A Landau-level droplet of ten spin-polarized fermions at L = 68 with second-level Coulomb repulsion: bounds from smaller clusters

Ten spin-polarized fermions in the plane are restricted to one Landau level, with orbitals of angular momentum 0, 1, 2, … and total angular momentum L = 68, which leaves 984 states. A pair of relative angular momentum m (odd) has the energy V_m = [(2m − 1)!!/(2m)!!] (8m − 3)(8m − 11)/[16(2m − 1)(2m − 3)], which is 1/r in the n = 1 level, scaled. Bound the least interaction energy E.

Bounds are rounded outwards (lower ones down, upper ones up), the certificate's constant down, and the first term of each S(x) up. Gaps come from the printed numbers.

The energy is Σ V_m n_m, where n_m ≥ 0 is the mean number of pairs with that m, so conditions on the n_m bound it from below. The m of the 45 pairs sum to 10/2 times the part of L that isn't in the centre of mass, so Σ m n_m ≤ 10·68/2 = 340, a mean m ≤ 68/9. The optimum, on the convex hull of V_m, is n₇ = 32.5 and n₉ = 12.5, with V₇ ≈ 0.2184 and V₉ ≈ 0.1913, so E ≥ 32.5·0.2184 + 12.5·0.1913 → 9.48.

The guiding-centre structure factor at wave number √x is a mean square. Averaged over directions, that says S(x) = 5 exp(x/2) + Σ n_m L_m(x) ≥ 0, with Laguerre's L_m. With the first term rounded up, that optimum has S(0.5) ≈ 6.43 + 32.5·(−0.518) + 12.5·(−0.453) ≈ −16.1. Imposing it at 19 points up to x = 5 gives 11.72, at n₁ ≈ 8.68, n₃ ≈ 0.417, n₅ ≈ 16.25, n₉ ≈ 6.17, n₁₁ ≈ 5.98 and n₁₇ ≈ 7.50 (rounded afterwards). The rounded certificate is V_m ≥ 0.4068 − 0.0161 m + 0.0774 L_m(0.4) + 0.081 L_m(0.5) + 0.00137 L_m(4) + 0.00121 L_m(5) for m = 1, 3, …, 67, so E ≥ 45·0.4068 − 0.0161·340 − 0.0774·6.11 − 0.081·6.43 − 0.00137·36.95 − 0.00121·60.92 ≥ 11.71. The unrounded certificate, which isn't printed, proves the stronger 11.72.

Clusters give another bound. Let e_k(M) be the least energy of k particles with angular momentum M. Any k of the ten have the same energy per pair as the whole, and a mean internal M ≤ 68(k − 1)/9, so the lower convex hull of e_k over all M ≤ 68 bounds that energy. Only M near the mean are listed, but the hull also takes in the others, bounded by diagonalization or by the hull for k − 1.
k = 3, mean M ≤ 136/9: for M = 11 to 20, e₃ ≥ 0.8495, 0.7437, 0.7437, 0.7316, 0.6518, 0.6518, 0.6419, 0.5885, 0.5885, 0.5809. The hull rests on M = 15 and 18, so E ≥ (45/3)·[(26/27)·0.6518 + (1/27)·0.5885] ≥ 9.74.
k = 4, mean M ≤ 68/3: for M = 18 to 27, e₄ ≥ 1.5858, 1.5858, 1.5417, 1.5102, 1.4134, 1.4134, 1.388, 1.3693, 1.2803, 1.2803. The hull rests on M = 22 and 26, so E ≥ (45/6)·[(5/6)·1.4134 + (1/6)·1.2803] ≥ 10.43.

From above, the best single configuration, in the orbitals 2, 3, 4, 5, 6, 7, 8, 10, 11, 12, has n₁, n₃, …, n₁₅ ≈ 9.32, 5.94, 5.50, 5.45, 4.89, 4.43, 3.44, 2.47 and, from all its unrounded n_m, E ≤ 12.19. Diagonalization gives 7.56, 7.14, 7.48, 5.30, 4.07, 3.51, 2.97, 2.40 and E ≤ 12.01.
bound | largest matrix | E ≥ | gap/12.01 | time
pairs | 1 | 9.48 | 21% | –
pairs and S(x) | 1 | 11.72 | 2.4% | 60 ms
k = 3 | 33 | 9.74 | 19% | 10 ms
k = 4 | 225 | 10.43 | 13% | 60 ms

For L = 65 to 70, the best of these methods, rerun at each L, put E in [11.96, 12.21], [11.88, 12.19], [11.80, 12.11], [11.72, 12.01], [11.64, 11.92], [11.56, 11.84].